A quantum dot of 24 unit cubes in three layers

Layer 1:
· A B · ·
· · C D ·
· · E F ·
· · · G ·

Layer 2:
· H I J ·
K L M N O
P · Q R ·
S · · T ·

Layer 3:
· U V W ·
· · · · ·
· · · X ·
· · · · ·

Layers are stacked along z, with x to the right and y up the page. Bound the lowest eigenvalue λ of the continuum −∇² in the union of A to X, with ψ = 0 on its surface. How much does λ rise when one cube is removed?

Bounds, including those on each rise, are rounded outwards (lower ones down, upper ones up). Gaps and rises come from the printed bounds.

Enlarging the dot lowers λ, so the enclosing 5×4×3 box gives λ ≥ π²(1/25 + 1/16 + 1/9) ≥ 2.108. The ball of the same volume 24, with a radius just under 1.7895, lies lower too (Faber–Krahn), so λ ≥ π²/1.7895² ≥ 3.082. Along a wall-to-wall chord of length ℓ, the kinetic energy is at least π²/ℓ² per unit probability. Summed over the axis-parallel chords through a point, 1/ℓ² is 1/9 + 1/9 + 1/9 = 1/3 in I; 1/25 + 1/16 + 1/4 = 141/400 in N; 1/25 + 1/9 + 1/4 = 361/900 in M; 1/16 + 1/9 + 1/4 = 61/144 in J and R; 1/9 + 1/9 + 1/4 = 17/36 in B, F and H; 1/9 + 1/4 + 1/4 = 11/18 in C, D, E and Q; and no less in A, G, K, L, O, P, S, T, U, V, W and X. So λ ≥ π²/3 ≥ 3.289.

A plane section, which costs at least its own lowest level (certified separately), can replace two of the chords. Each cube then pays for its section and for the chord normal to it.

normal | sections and their lower bounds | a cheapest cube | λ ≥
x | DFGJNRTWX 3.20; BCEIMQV 3.47; AHLU 8.10; KPS 10.96; O 19.73 | N: 3.20 + π²/25 | 3.59
y | ABHIJUVW 2.72; CDKLMNO 4.48; EFQRX 4.69; GT 12.33; P, S 19.73 | J: 2.72 + π²/16 | 3.33
z | HIJKLMNOPQRST 2.52; ABCDEFG 4.47; UVW 10.96; X 19.73 | H: 2.52 + π²/9 | 3.61

The inscribed 2×2×2 box CDEFMNQR gives λ ≤ 3π²/4 ≤ 7.403. A better trial state mixes the normalized ground states of four boxes, each extended by zero: u₁ on CDEFMNQR (2×2×2, level 7.403), u₂ on BCEIMQ (1×3×2, level 13.44), u₃ on DFGNRT (1×3×2, level 13.44) and u₄ on HIJLMN (3×2×1, level 13.44). Where they overlap, (∫uᵢuⱼ, ∫∇uᵢ·∇uⱼ) is (0.486, 2.94) for u₁u₂ and u₁u₃; (0.154, 0.170) for u₁u₄; (0.348, 1.63) for u₂u₄; (0.0400, 0.00308) for u₃u₄. These are rounded to the safe side, and ψ = 10u₁ + u₂ + u₃ + 2u₄ has ∫ψ² ≥ 133.152 and ∫|∇ψ|² ≤ 951.87232, so λ ≤ 7.149.

Hersch's method gives each shared face its own number p, and adds p∫ψ² over that face to the energy on one side and −p∫ψ² on the other, which changes nothing in total. Each cube then separates into intervals with these Robin coefficients at their ends (∞ at walls), and λ is at least the lowest cube's level. The table gives each interval's two coefficients and its ground state, with rounded constants and coordinates measured within the cube, and adds up the exact levels, each rounded down.

cube | x ends: ground state | y | z | level ≥
A | (∞, −2.1): sinh(2.03x) | (∞, ∞): sin(πy) | (∞, −1): z | −4.12 + 9.86 = 5.74
B | (2.1, ∞): sin(2.31(1−x)) | (−1, ∞): (1−y) | (∞, −0.8): sin(0.759z) | 5.33 + 0.57 = 5.90
C | (∞, 0.6): sin(1.88x) | (0.3, 1): cos(1.04y − 0.28) | (∞, −0.6): sin(1.05z) | 3.53 + 1.08 + 1.10 = 5.71
D | (−0.6, ∞): sin(1.05(1−x)) | (0.6, ∞): sin(1.88(1−y)) | (∞, −0.6): sin(1.05z) | 1.10 + 3.53 + 1.10 = 5.73
E | (∞, −0.3): sin(1.35x) | (∞, −0.3): sin(1.35y) | (∞, −0.2): sin(1.43z) | 1.82 + 1.82 + 2.05 = 5.69
F | (0.3, ∞): sin(1.74(1−x)) | (2.4, −0.6): sin(0.473y + 0.19) | (∞, 0): sin(πz/2) | 3.03 + 0.22 + 2.46 = 5.71
G | (∞, ∞): sin(πx) | (∞, −2.4): sinh(2.36y) | (∞, −0.3): sin(1.35z) | 9.86 − 5.56 + 1.82 = 6.12
H | (∞, −1): x | (0.5, ∞): sin(1.84(1−y)) | (1, 2.2): cos(1.54z − 0.58) | 3.37 + 2.36 = 5.73
I | (1, 0.8): cos(1.25x − 0.68) | (−0.2, ∞): sin(1.43(1−y)) | (0.8, 2.2): cos(1.48z − 0.50) | 1.55 + 2.05 + 2.17 = 5.77
J | (−0.8, ∞): sin(0.759(1−x)) | (−1.1, ∞): sinh(0.553(1−y)) | (∞, 2.5): sin(2.38z) | 0.57 − 0.31 + 5.66 = 5.92
K | (∞, −3.2): sinh(3.19x) | (3.7, ∞): sin(2.54(1−y)) | (∞, ∞): sin(πz) | −10.18 + 6.45 + 9.86 = 6.13
L | (3.2, −2.3): sinh(2.29x + 0.90) | (∞, −0.5): sin(1.17y) | (∞, ∞): sin(πz) | −5.26 + 1.35 + 9.86 = 5.95
M | (2.3, 0.2): sin(1.24x + 0.49) | (0.5, 0.2): cos(0.802y − 0.56) | (0.6, ∞): sin(1.88(1−z)) | 1.53 + 0.64 + 3.53 = 5.70
N | (−0.2, 3.7): sin(1.10(1−x) + 0.29) | (0.2, 1.1): cos(1.02y − 0.19) | (0.6, ∞): sin(1.88(1−z)) | 1.21 + 1.03 + 3.53 = 5.77
O | (−3.7, ∞): sinh(3.70(1−x)) | (∞, ∞): sin(πy) | (∞, ∞): sin(πz) | −13.66 + 9.86 + 9.86 = 6.06
P | (∞, ∞): sin(πx) | (3.7, −3.7): exp(3.7y) | (∞, ∞): sin(πz) | 9.86 − 13.69 + 9.86 = 6.03
Q | (∞, −0.4): sin(1.26x) | (∞, −0.5): sin(1.17y) | (0.2, ∞): sin(1.69(1−z)) | 1.59 + 1.35 + 2.85 = 5.79
R | (0.4, ∞): sin(1.79(1−x)) | (2.7, −0.2): sin(1.02y + 0.36) | (0, 3.7): cos(1.25z) | 3.20 + 1.03 + 1.55 = 5.78
S | (∞, ∞): sin(πx) | (∞, −3.7): sinh(3.70y) | (∞, ∞): sin(πz) | 9.86 − 13.66 + 9.86 = 6.06
T | (∞, ∞): sin(πx) | (∞, −2.7): sinh(2.67y) | (0.3, ∞): sin(1.74(1−z)) | 9.86 − 7.16 + 3.03 = 5.73
U | (∞, −0.8): sin(0.759x) | (∞, ∞): sin(πy) | (−2.2, ∞): sinh(2.14(1−z)) | 0.57 + 9.86 − 4.58 = 5.85
V | (0.8, 0.2): cos(0.926x − 0.71) | (∞, ∞): sin(πy) | (−2.2, ∞): sinh(2.14(1−z)) | 0.85 + 9.86 − 4.58 = 6.13
W | (−0.2, ∞): sin(1.43(1−x)) | (∞, ∞): sin(πy) | (−2.5, ∞): sinh(2.46(1−z)) | 2.05 + 9.86 − 6.08 = 5.83
X | (∞, ∞): sin(πx) | (∞, ∞): sin(πy) | (−3.7, ∞): sinh(3.70(1−z)) | 9.86 + 9.86 − 13.66 = 6.06

Hence λ ≥ 5.69, set by E, which beats the planes' 3.61. Subdividing tightens this. Each row below uses the optimal p on its grid for the lower bound, and Rayleigh–Ritz with piecewise triquadratic functions for the upper one. Graded parts grow as 1:3:5 from both ends.

parts per side | numbers p | functions | lower | upper | gap/upper | time
1 | 35 | 73 | 5.77 | 6.59 | 12% | 20 ms
2 equal | 428 | 1003 | 6.03 | 6.47 | 6.8% | 80 ms
4 equal | 4016 | 10039 | 6.21 | 6.43 | 3.4% | 0.9 s
4 graded | 4016 | 10039 | 6.26 | 6.41 | 2.3% | 0.9 s
6 graded | 14220 | 36323 | 6.330 | 6.401 | 1.1% | 12 s

Removing a cube can only raise λ. The same method encloses the new level, here for seven of the cubes, favouring the well-occupied ones, beside the (uncertified) probability that each held before. Rises are measured from [6.330, 6.401].

removed | probability | lower | upper | rise
B | 1.4% | 6.59 | 6.71 | 2.9% to 6.1%
C | 12% | 8.67 | 8.98 | 35% to 42%
E | 7.7% | 7.51 | 7.82 | 17% to 24%
F | 8.8% | 7.42 | 7.72 | 15% to 22%
M | 18% | 9.16 | 9.45 | 43% to 50%
N, which cuts off O | 14% | 8.58 | 8.91 | 34% to 41%
R, which cuts off X | 11% | 7.54 | 7.85 | 17% to 25%